Temple and Schur bounds for Mn₄ as a butterfly

Sites 1, 2 are Mn⁴⁺ (s = 3/2); sites 3, 4 are Mn³⁺ (s = 2). H = Σ J Sᵢ·Sⱼ over 5 bonds (model values, cm⁻¹):
J = 22 on 2–4
J = 20 on 1–3, 2–3
J = 16 on 1–4
J = −10 on 1–2
Bound E(S), the lowest energy of total spin S, and find the ground state's spin.

Bounds are rounded outwards (lower ones down, upper ones up), and the squared elements w and the terms of Schur's sum are rounded up. Errors and differences come from the printed numbers.

With S(…) summing spins, H is H₀ = −10 S₁·S₂ + 20 S(1,2)·S(3,4) plus V = −4 S₁·S₄ + 2 S₂·S₄. If S(1,2) and S(3,4) have spins a and b, H₀ has Kambe's levels ε = −15 a(a+1) − 10 b(b+1) + 10 S(S+1) + 37.5. Piece by piece,
  −4 S₁·S₄ ≥ −4×(3/2)×2 = −12
  2 S₂·S₄ ≥ −2×(3/2)×(2 + 1) = −9
So V ≥ −12 − 9 = −21.

By Weyl, a sector's nth level is at least its nth ε − 21; ρ is this bound for n = 2. Its first Kambe state has ⟨H⟩ = η ≥ E, where each bond of V adds J × projection factors × the dot product of the groups it joins. V's squared elements w to other states follow from 6j symbols, and only nonzero ones are listed. Temple gives E ≥ η − Σw/(ρ − η) if η < ρ. The Schur complement gives E ≥ L if L < ρ and Σ w/(ε − 21 − L) ≤ η − L.

S = 1, 10 multiplets: (a, b) = (3, 4) at ε = −322.5, (3, 3) at −242.5, (3, 2) at −182.5, (2, 3) at −152.5, …
  η = −322.5 − 4×(1/2)×(1/2)×(−15) + 2×(1/2)×(1/2)×(−15) = −315, and ρ = −263.5.
  To (3, 3) at −242.5: w = (−4 + 2)²×27/112 < 0.96429
  To (2, 3) at −152.5: w = (−4 − 2)²×27/28 < 34.715
  Temple: E ≥ −315 − 35.67929/51.5 ≥ −315.693.
  Schur: L = −315.264 works, as 0.96429/51.764 + 34.715/141.764 ≤ 0.01863 + 0.24488 = 0.26351 ≤ 0.264.

S = 2, 13 multiplets: (a, b) = (3, 4) at ε = −282.5, (3, 3) at −202.5, (2, 4) at −192.5, (3, 2) at −142.5, …
  η = −282.5 − 4×(1/2)×(1/2)×(−13) + 2×(1/2)×(1/2)×(−13) = −276, and ρ = −223.5.
  To (3, 3) at −202.5: w = (−4 + 2)²×75/112 < 2.679
  To (2, 4) at −192.5: w = (−4 − 2)²×5/8 = 22.5
  To (2, 3) at −112.5: w = (−4 − 2)²×45/56 < 28.93
  Temple: E ≥ −276 − 54.109/52.5 ≥ −277.031.
  Schur: L = −276.61 works, as 2.679/53.11 + 22.5/63.11 + 28.93/143.11 ≤ 0.0505 + 0.3566 + 0.2022 = 0.6093 ≤ 0.61.

S = 0, 4 multiplets: (a, b) = (3, 3) at ε = −262.5, (2, 2) at −112.5, (1, 1) at −12.5, (0, 0) at 37.5.
  η = −262.5 − 4×(1/2)×(1/2)×(−12) + 2×(1/2)×(1/2)×(−12) = −256.5, and ρ = −133.5.
  To (2, 2) at −112.5: w = (−4 − 2)²×9/5 = 64.8
  Temple: E ≥ −256.5 − 64.8/123 ≥ −257.027.
  Schur: L = −257.025 works, as 64.8/123.525 ≤ 0.5246 ≤ 0.525.

Diagonalization certifies −315.223931 ≤ E(1) ≤ −315.223930. Errors from that upper end, relative to η − E ≈ −315 + 315.22393 = 0.22393, with Schur and Ritz keeping the lowest Kambe states exactly:
  Weyl: ≥ −343.5 (12627%)
  Temple: ≥ −315.693 (209%)
  1 state: ≥ −315.264 (18%), ≤ −315 (100%)
  2 states: ≥ −315.261 (17%), ≤ −315.012 (95%)
  3 states: ≥ −315.261 (17%), ≤ −315.012 (95%)
  5 states: ≥ −315.223970 (0.018%), ≤ −315.22345 (0.21%)
  9 states: ≥ −315.223931 (<0.01%), ≤ −315.223929 (<0.01%)
Second-order perturbation theory, −315 − 0.96429/80 − 34.715/170 ≈ −315.2163, is too high by 3.4% of η − E.

For other spins Weyl gives E(3) ≥ −243.5 from (3, 4), E(4) ≥ −163.5 from (3, 4), E(5) ≥ −63.5 from (3, 4), and no less for the rest. So S = 1 is lowest, by between −276.61 + 315.22393 = 38.61393 and −276 + 315.223931 = 39.223931 cm⁻¹.